Certified correlations of a spin-(1, ½) Heisenberg strip with two sites, one triangle and five squares per cell

Each cell n ∈ ℤ has spins aₙ and bₙ of lengths 1 and ½ (ħ = 1), and

H = Σₙ [aₙ·aₙ₊₁ + aₙ·bₙ₊₁ + bₙ·aₙ₊₂ + aₙ·aₙ₊₂ − 2 bₙ·bₙ₊₂].

Bound the mean of O = aₙ·aₙ₊₁, averaged over n, in every ground state, and then other correlations.

Bounds, including those on probabilities, are rounded outwards (lower ones down, upper ones up). Widths and probabilities come from the printed bounds.

The spectrum of O runs from −2 to 1. A matrix-product state of bond dimension χ = 48 has energy at most U = −2.454 per cell. A ground state of H is a trial state for H + tΣₙO, so if that operator's energy is at least L(t), then t⟨O⟩ ≥ L(t) − U.

For t = 2, that operator is the sum of the translates of

K = 0.8 a₁·a₂ + 1.4 a₂·a₃ + 0.8 a₃·a₄ + a₂·b₃ + b₁·a₃ + 0.5 a₁·a₃ + 0.5 a₂·a₄ − 2 b₁·b₃.

The cluster also holds b₂, which this operator leaves free but the sectors count. The lowest sectors of K begin at −4.671 for total spin ½, −4.741001 for 3/2 and −4.741001 for 5/2. So ⟨O⟩ ≥ (−4.742 + 2.454)/2 ≥ −1.144.

For t = −2, take

K = −0.6 a₁·a₂ − 0.4 a₂·a₃ + 0.5 a₁·b₂ + 0.5 a₂·b₃ + b₁·a₃ + a₁·a₃ − 2 b₁·b₃.

The lowest sectors of K begin at −3.7904 for total spin ½, −3.343 for 3/2 and −2.793 for 5/2. So ⟨O⟩ ≤ (−3.791 + 2.454)/(−2) ≤ 0.669.

Averaged over translations, any state's density matrix on the consecutive sites b₁, a₂, b₂, a₃, b₃, a₄, b₄, a₅, b₅ (written b₁…b₅) has equal marginals on its first and last seven spins. Minimizing the energy over all such matrices, at round values of t picked with hindsight from the optimization below, gives:

t | L(t) | ⟨O⟩
−5 | −4.805 | ≤ 0.471
−2 | −2.641 | ≤ 0.094
−1 | −2.620 | ≤ 0.166
0.5 | −2.920 | ≥ −0.932
1 | −3.315 | ≥ −0.861
2 | −4.405 | ≥ −0.976

With t optimized for each side, and shown rounded, the interval closes as follows. Each row rests on separate certificates, which are not printed. Widths are fractions of the operator's spectral range.

best cluster tried of each length, by L(0) | L(0) | best t (lower, upper) | ⟨O⟩ | width | time
a₁…b₃ | −3.128 | 2.618, −2.4 | −1.235 to 0.201 | 48% | 0.1 s
a₁…a₄ | −2.895 | 1.41, −2.39 | −1.038 to 0.168 | 40% | 0.2 s
a₁…b₄ | −2.774 | 1.047, −2.018 | −0.916 to 0.123 | 35% | 0.5 s
b₁…b₅ | −2.695 | 0.86, −1.95 | −0.856 to 0.093 | 32% | 3 s

Without any U, b₁…b₅ allows −1.501 to 1; with U = −1.825 (χ = 1), −1.290 to 0.343; with U = −2.024 (χ = 2), −1.185 to 0.276; with U = −2.222 (χ = 4), −1.065 to 0.204; with U = −2.379 (χ = 8), −0.936 to 0.131.

The same method bounds other means. The last two columns, from the density matrix that gives L(0) and from the trial state, are uncertified.

operator | spectral range | proved on b₁…b₅ | width | at L(0) | trial state
aₙ·aₙ₊₁ | 3 | −0.856 to 0.093 | 32% | −0.255 | −0.550
aₙ·bₙ₊₁ | 1.5 | −0.919 to 0.073 | 66% | −0.450 | −0.613
aₙ·aₙ₊₂ | 3 | −2 to −0.194 | 60% | −1.305 | −0.633
bₙ·bₙ₊₂ | 1 | −0.173 to 0.25 | 42% | 0.117 | 0.023
aₙ·bₙ | 1.5 | −0.238 to 0.383 | 41% | 0.109 | 0.177
bₙ·bₙ₊₁ | 1 | −0.467 to 0.25 | 72% | 0.063 | −0.104
aₙ·bₙ₊₂ | 1.5 | −0.510 to 0.415 | 62% | −0.077 | 0.164
aₙ·aₙ₊₃ | 3 | −0.309 to 1 | 44% | 0.550 | 0.785
bₙ·bₙ₊₃ | 1 | −0.602 to 0.25 | 85% | 0.165 | 0.153

These averages over n have consequences. The spins aₙ and bₙ₊₁ add up to ½ with mean probability 28.4 to 94.6%. The signs of ⟨aₙ·aₙ₊₁⟩, ⟨aₙ·bₙ₊₁⟩, ⟨bₙ·bₙ₊₂⟩, ⟨aₙ·bₙ⟩, ⟨bₙ·bₙ₊₁⟩, ⟨aₙ·bₙ₊₂⟩, ⟨aₙ·aₙ₊₃⟩ and ⟨bₙ·bₙ₊₃⟩ stay open.